Certified correlations of a spin-(½, ½, ½, 1, ½, ½) Heisenberg strip with six sites and one heptagon per cell

Each cell n ∈ ℤ has spins aₙ, bₙ, cₙ, dₙ, fₙ and gₙ of lengths ½, ½, ½, 1, ½ and ½ (ħ = 1), and

H = Σₙ [aₙ·bₙ + gₙ·aₙ₊₁ + 2 (aₙ·cₙ + fₙ·aₙ₊₁ + bₙ·dₙ + dₙ·gₙ) + cₙ·fₙ].

Bound the mean of O = bₙ·cₙ, averaged over n, in every ground state, and then other correlations.

Bounds, including those on probabilities, are rounded outwards (lower ones down, upper ones up). Widths and probabilities come from the printed bounds.

The spectrum of O runs from −0.75 to 0.25. A matrix-product state of bond dimension χ = 48 has energy at most U = −6.3433 per cell. A ground state of H is a trial state for H + tΣₙO, so if that operator's energy is at least L(t), then t⟨O⟩ ≥ L(t) − U.

For t = 2, that operator is the sum of the translates of

K = a₂·b₂ + g₁·a₂ + 2 a₂·c₂ + 2 f₁·a₂ + 2 b₂·d₂ + 2 d₁·g₁ + c₁·f₁ + 2 b₂·c₂.

The lowest sectors of K begin at −6.783 for total spin 0, −6.748 for 1 and −6.271 for 2. So ⟨O⟩ ≥ (−6.783 + 6.3433)/2 ≥ −0.220.

Averaged over translations, any state's density matrix on the consecutive sites b₁, c₁, d₁, f₁, g₁, a₂, b₂, c₂, d₂, f₂ (written b₁…f₂) has equal marginals on its first and last four spins. Minimizing the energy over all such matrices, at round values of t picked with hindsight from the optimization below, gives:

t | L(t) | ⟨O⟩
−5 | −7.225 | ≤ 0.177
−2 | −6.657 | ≤ 0.157
−1 | −6.521 | ≤ 0.178
0.5 | −6.430 | ≥ −0.174
1 | −6.448 | ≥ −0.105
2 | −6.592 | ≥ −0.125

With t optimized for each side, and shown rounded, the interval closes as follows. Each row rests on separate certificates, which are not printed. At infinite t, H drops out, which leaves a bound on O alone, such as an end of its spectrum. Widths are fractions of the operator's spectral range.

best cluster tried of each length, by L(0) | L(0) | best t (lower, upper) | ⟨O⟩ | width | time
a₁…a₂ | −7.135 | 3.36, −∞ | −0.346 to 0.25 | 60% | 0.4 s
c₁…d₂ | −6.641 | 2.09, −6.0 | −0.213 to 0.231 | 44% | 0.3 s
a₁…c₂ | −6.445 | 1.19, −2.13 | −0.110 to 0.166 | 28% | 0.4 s
b₁…f₂ | −6.440 | 1.22, −2.02 | −0.101 to 0.157 | 26% | 2 s

Without any U, b₁…f₂ allows −0.75 to 0.25; with U = −3.484 (χ = 1), −0.75 to 0.25; with U = −5.333 (χ = 2), −0.508 to 0.25; with U = −6.278 (χ = 4), −0.148 to 0.183.

The same method bounds other means. The last two columns, from the density matrix that gives L(0) and from the trial state, are uncertified.

operator | spectral range | proved on b₁…f₂ | width | at L(0) | trial state
aₙ·bₙ | 1 | −0.219 to 0.056 | 28% | −0.075 | −0.078
aₙ·cₙ | 1 | −0.608 to −0.337 | 27% | −0.483 | −0.474
bₙ·dₙ | 1.5 | −1 to −0.924 | 5.1% | −0.991 | −0.989
cₙ·fₙ | 1 | −0.513 to −0.264 | 25% | −0.398 | −0.332
bₙ·cₙ | 1 | −0.101 to 0.157 | 26% | 0.043 | 0.045
cₙ·dₙ | 1.5 | −0.308 to 0.186 | 33% | −0.049 | −0.054
gₙ·bₙ₊₁ | 1 | −0.131 to 0.130 | 26% | 0.011 | 0.010
aₙ·dₙ | 1.5 | −0.157 to 0.295 | 30% | 0.095 | 0.094
bₙ·fₙ | 1 | −0.147 to 0.121 | 27% | −0.001 | 0.005

These averages over n have consequences. The spins aₙ and cₙ are entangled for at least some n, as −0.337 < −0.25, the limit for separable states, and form a singlet with mean probability 58.7 to 85.8%. The spins bₙ and dₙ are entangled for at least some n, as −0.924 < −0.5. The spins cₙ and fₙ are entangled for at least some n, as −0.264 < −0.25, and form a singlet with mean probability 51.4 to 76.3%. The signs of ⟨aₙ·bₙ⟩, ⟨bₙ·cₙ⟩, ⟨cₙ·dₙ⟩, ⟨gₙ·bₙ₊₁⟩, ⟨aₙ·dₙ⟩ and ⟨bₙ·fₙ⟩ stay open.